Temple and Lehmann bounds for a Coulomb-plus-logarithmic potential for charmonium in the p wave

In the continuum in three dimensions, H = −0.625∇² + V(r), in GeV and GeV⁻¹, for two quarks of mass 1.6, with V(r) = −0.3/r + 0.6 ln r. Bound the lowest level E with ℓ = 1, using N-term polynomials in r times r² e^(−0.8r) or in r² times r² e^(−0.125r²) as reduced radial functions. Errors are relative to the kinetic energy.

Bounds are rounded outwards (lower ones down, upper ones up), and Temple's parameter ρ is rounded down. Errors and the gap come from the printed numbers.

Temple's bound, E ≥ ⟨H⟩ − σ²/(ρ − ⟨H⟩) with σ² = ⟨H²⟩ − ⟨H⟩², follows from (H − E)(H − ρ) ≥ 0. It needs a ρ above ⟨H⟩ and no higher than the rest of this sector's spectrum. Interval arithmetic shows V + 1.25/r² ≥ 1.3543 + 0.02585638125/sinh²(0.21r) − 1.11151018125 sech²(0.21r). That Pöschl–Teller potential, a constant plus 0.625[α²s(s − 1)/sinh²(αr) − α²b(b + 1) sech²(αr)] with α = 0.21, s = 1.59 and b = 5.87, adds 0.625[−α²(b − s − 2n)²] to that constant for n nodes. It therefore has its second level at 1.3543 + 0.625[−(0.21·2.28)²] ≈ 1.2110, so take ρ = 1.21. For reference, node counting gives 0.889725167 < E < 0.889725168, with a kinetic energy near 0.356. The tables give the N-term Ritz upper bound, that state's variance and Temple bound, and Lehmann's lower bound. Brackets give errors from the middle of the node count's interval.

For u = r² e^(−0.8r), Hu/u = 1.7/r − 0.4 + 0.6 ln r. ⟨1/r⟩ = 2/5 = 0.4 and ⟨ln r⟩ ≈ 1.036114, so ⟨H⟩ ≈ 0.9016684. The square is 2.89/r² − 1.36/r + 0.16 + 0.36 ln²(r) + 2.04 ln(r)/r − 0.48 ln r, so ⟨H²⟩ ≈ 0.6165333 − 0.5440000 + 0.1600000 + 0.4661479 + 0.6414691 − 0.4973347 ≈ 0.842816 and σ² ≈ 0.029810. Temple subtracts 0.029810/0.30833 ≈ 0.09668.
With u normalized and ru added, the matrices of 1, H and H² are S ≈ [[1, 3.125], [3.125, 11.7188]], H ≈ [[0.901668, 2.76771], [2.76771, 11.1133]] and G ≈ [[0.842816, 2.4018], [2.4018, 10.8144]]. From the unrounded entries, Ritz's equation is λ² − 2.24334λ + 1.20846 ≈ 0. Lehmann's bound, the best Temple bound in the span, is the root below ρ of det(G − ρH − λ(H − ρS)), here λ² − 4.24348λ + 2.97856 ≈ 0.
N | Ritz | its σ² | its Temple bound | Lehmann
1 | 0.90167 (3.4%) | 0.02981 | 0.804 (24%) | 0.804 (24%)
2 | 0.8988 (2.5%) | 0.0163 | 0.846 (12%) | 0.8875 (0.63%)
3 | 0.890375 (0.18%) | 0.000728 | 0.8880 (0.48%) | 0.88927 (0.13%)
4 | 0.889761 (0.010%) | 0.000218 | 0.88908 (0.18%) | 0.88953 (0.055%)
6 | 0.8897284 (0.00091%) | 8.08×10⁻⁶ | 0.889703 (0.0062%) | 0.8897160 (0.0026%)
8 | 0.889725265 (0.000027%) | 1.97×10⁻⁶ | 0.8897191 (0.0017%) | 0.8897229 (0.00064%)
At N = 8 (0.2 s), the Ritz state's innermost 1% of probability carries 92% of σ², and its outermost 1% carries 1%. The node count's ρ = 1.232 would take Lehmann's bound to 0.8897231 (0.00058%).

For u = r² e^(−0.125r²), Hu/u = −0.3/r + 0.78125 − 0.0390625r² + 0.6 ln r. ⟨1/r⟩ = 2/(3√π) ≈ 0.37612639, ⟨r²⟩ = 10 and ⟨ln r⟩ ≈ 1.0447255, so ⟨H⟩ ≈ 0.9046224. The square is 0.09/r² − 0.46875/r + 0.6103515625 + 0.0234375r − 0.06103515625r² + 0.00152587890625r⁴ + 0.36 ln²(r) − 0.36 ln(r)/r + 0.9375 ln r − 0.046875r² ln r, so ⟨H²⟩ ≈ 0.015000 − 0.176309 + 0.610352 + 0.070524 − 0.610352 + 0.213623 + 0.437055 − 0.122480 + 0.979430 − 0.583465 ≈ 0.833378 and σ² ≈ 0.015036. Temple subtracts 0.015036/0.30538 ≈ 0.04924.
Adding r²u gives S ≈ [[1, 10], [10, 140]], H ≈ [[0.904622, 8.9094], [8.9094, 141.662]] and G ≈ [[0.833378, 8.0317], [8.0317, 151.921]]. From the unrounded entries, Ritz's equation is λ² − 2.25303λ + 1.21933 ≈ 0. Lehmann's is λ² − 2.54044λ + 1.44159 ≈ 0.
N | Ritz | its σ² | its Temple bound | Lehmann
1 | 0.905 (4.3%) | 0.0150 | 0.855 (9.8%) | 0.855 (9.8%)
2 | 0.904 (4.0%) | 0.0147 | 0.855 (9.8%) | 0.855 (9.8%)
3 | 0.8917 (0.55%) | 0.00492 | 0.876 (3.9%) | 0.878 (3.3%)
4 | 0.8916 (0.53%) | 0.00471 | 0.876 (3.9%) | 0.878 (3.3%)
6 | 0.89024 (0.14%) | 0.00228 | 0.8831 (1.9%) | 0.8840 (1.6%)
8 | 0.88994 (0.060%) | 0.00136 | 0.8856 (1.2%) | 0.8862 (0.99%)
At N = 8 (1 s), the Ritz state's innermost 1% of probability carries 66% of σ², and its outermost 1% carries 3%.

With ρ = 1.21, the tables give at best 0.8897229 ≤ E ≤ 0.889725265, a gap of 0.00066%.